Weighted clusters for the spin-1/2 Heisenberg model on the stacked J₁–J₂ honeycomb lattice, J = (0.4, 1, −1)

Spins 1/2 sit on the infinite stacked J₁–J₂ honeycomb lattice (identical layers directly above each other). Its 3D cell has two sites (A1, A2), and A2(−1,0,0) is A2 shifted by (−1,0,0) cells. Each cell's eleven bonds form three symmetry classes:
class 1, J₁ = 0.4: A1–A2, A1–A2(−1,0,0), A1–A2(0,−1,0) (in a layer, making sheets)
class 2, J₂ = 1: A1–A1(1,0,0), A1–A1(0,1,0), A1–A1(1,−1,0), A2–A2(1,0,0), A2–A2(0,1,0), A2–A2(1,−1,0) (in a layer, making sheets)
class 3, J₃ = −1: A1–A1(0,0,1), A2–A2(0,0,1) (between layers, making chains)
H = Σ J Sᵢ·Sⱼ counts each bond once, with ħ = 1. Bound the ground-state energy per site, e.

Bounds are rounded outwards (lower ones down, upper ones up). Gaps and percentages come from the printed numbers.

Let c₁, c₂, c₃ be the means of ⟨S·S⟩ over each class. Then e = 0.6 c₁ + 3c₂ − c₃. Adding angular momenta shows −c₃ ≥ −1/4 on a bond, 3c₂ ≥ −3/4 on a triangle (A1, A1(1,0,0), A1(1,−1,0)) and 2c₁ + c₂ ≥ −3/4 on a triangle (A1, A2, A1(1,0,0)). Multiplying by 1, 0.9 and 0.3 and summing gives e ≥ −1.1500.

Any state bounds e from above. These repeat a unit along the given cell vectors, perhaps with commuting or disjoint gates on top, so that interval arithmetic can evaluate them on the infinite lattice.
optimized unit | repeated by | e ≤
six unentangled spins | (2,−1,0) (1,1,0) (0,0,1) | −0.625 + 10⁻⁶
six spins with 33 commuting gates exp(−iθSᶻSᶻ), one a bond, in local axes | (2,−1,0) (1,1,0) (0,0,1) | −0.7089
one 12-site and one 6-site cluster | (2,−1,0) (1,1,0) (0,0,3) | −0.6581
one 12-site and one 6-site cluster joined by six 3-site gates | (2,−1,0) (1,1,0) (0,0,3) | −0.6935

For Anderson's cluster bound, spread one cell's total couplings, 1.2 for c₁, 6 for c₂ and −2 for c₃, over the matching terms in a cluster, to make an operator W. Averaged over its symmetry copies, ⟨W⟩ = 2e in the ground state, so e ≥ λ/2 for its lowest eigenvalue λ. The weights can be tuned, and other terms added with weights that cancel over equivalent places, since neither changes that average. These are six of 47 clusters tried with tuned weights, each the best trade-off of bound and simplicity in its size range, except V, picked as a weaker contrast:
I, a square with two of its 30 neighbours: A1, A1(1,0,0), A1(1,0,1), A1(0,0,1), A2, A1(0,1,0)
II, a class-3 bond with six of its 20 neighbours: A1, A1(0,0,1), A2, A2(−1,0,0), A2(0,−1,0), A2(0,0,1), A2(−1,0,1), A2(0,−1,1)
III, a class-3 bond with eight of its 20 neighbours and one further site: A1, A1(0,0,1), A2, A2(−1,0,0), A2(0,−1,0), A2(0,0,1), A2(−1,0,1), A2(0,−1,1), A1(−1,0,0), A1(0,−1,0), A2(−1,−1,0)
IV, A1 with three of its eleven neighbours and nine further sites: A1, A2, A2(−1,0,0), A2(0,−1,0), A2(1,−1,0), A2(−1,1,0), A2(−1,−1,0), A2(0,0,1), A2(0,0,−1), A2(−1,0,1), A2(−1,0,−1), A2(0,−1,1), A2(0,−1,−1)
V, a tetrahedron with five of its 23 neighbours and four further sites: A1, A2, A1(1,0,0), A1(0,1,0), A2(0,0,1), A2(0,0,−1), A2(0,0,2), A2(0,0,−2), A2(0,0,3), A2(0,0,−3), A1(1,1,0), A1(1,−1,0), A1(−1,1,0)
VI, A1 with nine of its eleven neighbours and six further sites: A1, A2, A2(−1,0,0), A2(0,−1,0), A1(1,0,0), A1(−1,0,0), A1(0,1,0), A1(0,−1,0), A1(1,−1,0), A1(−1,1,0), A2(0,0,1), A2(0,0,−1), A2(−1,0,1), A2(−1,0,−1), A2(0,−1,1), A2(0,−1,−1)

The table has certified lower bounds on e, with the number of free weights in brackets. The gap is from a row's best bound to the best trial state's energy, relative to that energy's magnitude, 0.7089.
cluster | sites | bonds by class | equal weights | tuned weights | added pair terms | added four-site terms | gap | seconds
I | 6 | 3+4+2 | −1.3689 | −1.0460 (3) | −1.0432 (4) | −1.0362 (10) | 46% | <0.1
II | 8 | 6+6+4 | −1.0458 | −1.0326 (1) | none free | none free | 46% | 0.2
III | 11 | 10+11+4 | −1.0785 | −0.9678 (13) | −0.9497 (23) | not run | 34% | 0.6
IV | 13 | 3+15+6 | −1.0178 | −0.9054 (2) | −0.8915 (3) | −0.8912 (8) | 26% | 1
V | 13 | 3+9+6 | −1.1059 | −1.0103 (3) | −1.0093 (7) | −1.0093 (25) | 42% | 2
VI | 16 | 9+21+6 | −0.9917 | −0.8910 (5) | −0.8895 (6) | not run | 25% | 21
On VI, tuned weights close 36% of the gap from −0.9917 and added pair terms 0.53%. The 11 sites of III beat the 13 of V by 0.0596.

Number the sites of VI from 1 to 16. Each row's terms share its weight evenly.
for | terms | equal weight | mean in a ground state of that W | tuned weight
c₁ | 1–2, 1–3, 1–4 | 0.4 | 0.013 | 0.75
c₁ | 2–5, 2–7, 3–6, 3–10, 4–8, 4–9 | 0.8 | −0.066 | 0.45
c₂ | 1–5, 1–6, 1–7, 1–8, 1–9, 1–10 | 12/7 | −0.165 | 4.06
c₂ | 2–3, 2–4, 3–4 | 6/7 | −0.221 | 0.47
c₂ | 5–7, 6–10, 8–9 | 6/7 | −0.348 | 0.63
c₂ | 5–9, 6–8, 7–10 | 6/7 | −0.340 | 0.62
c₂ | 11–13, 11–15, 12–14, 12–16, 13–15, 14–16 | 12/7 | −0.238 | 0.22
c₃ | 2–11, 2–12, 3–13, 3–14, 4–15, 4–16 | −2 | 0.232 | −2
Equal weights let c₂ be −0.348 on 5–7 but −0.165 on the equivalent 1–5. Tuning gives these two terms the weights 0.21 and 0.68, and both means become −0.208 in a mixture of the tuned W's lowest states. For total Sᶻ = 0, 1, 2, 3, 4, W's lowest levels are −1.7827, −1.7827, −1.7827, −1.7612, −1.7077, and no other sector goes below the least of them. With these rounded weights, interval Cholesky factorization proves W ≥ −1.7828, so e ≥ −0.8914. The table's −0.8910 comes from a separate certificate, with the weights tuned to seven decimals.

That optimum still tells apart operators that the lattice makes equivalent. Added terms equalize the set below.
added terms | mean beforehand | weight
S·S on 1–11, 1–12, 1–13, 1–14, 1–15, 1–16 | −0.004 | 0.217
S·S on 5–11, 5–12, 6–13, 6–14, 7–11, 7–12, 8–15, 8–16, 9–15, 9–16, 10–13, 10–14 | −0.035 | −0.217
The eight earlier weights are now 0.67, 0.53, 4.072, 0.42, 0.641, 0.633, 0.234, −2. With this rounding, W ≥ −1.7789, so e ≥ −0.8895, a gain of 0.0019.

So −0.8895 ≤ e ≤ −0.7089, which is 0.0839 to 0.2645 below the unentangled state's −0.625. Diagonalizing 18 sites with periods (2,−1,−1) (1,0,2) (1,−2,1) gives an uncertified −0.7533.
uncertified mean | optimum of cluster VI | best trial state | difference × coefficient in e
c₁ | −0.0268 | −0.0087 | 0.0109
c₂ | −0.2091 | −0.1614 | 0.1431
c₃ | 0.2462 | 0.2195 | 0.0267
The last column adds up to 0.1807, which differs from cluster VI's gap of 0.1806 owing to rounding.

Retuning cluster IV, without added terms, at other values of J₁ gives these bounds, beside its uncertified means:
J₁ | e ≥ | c₁ | c₂ | c₃
−0.2 | −0.8874 | 0.03 | −0.22 | 0.21
0 | −0.8831 | 0.00 | −0.22 | 0.21
0.2 | −0.8883 | −0.04 | −0.22 | 0.21
0.6 | −0.9447 | −0.16 | −0.20 | 0.21
0.8 | −0.9972 | −0.19 | −0.19 | 0.20
1.2 | −1.1276 | −0.24 | −0.17 | 0.19
Used as a trial state at another J₁, the original ground state has energy e + (1.5 c₁)(J₁ − 0.4), which can't be below that row's bound. Since e ≤ −0.7089, J₁ = 1.2 gives c₁ ≥ (−1.1276 + 0.7089)/1.2 ≥ −0.349 and J₁ = −0.2 gives c₁ ≤ (−0.8874 + 0.7089)/(−0.9) ≤ 0.199.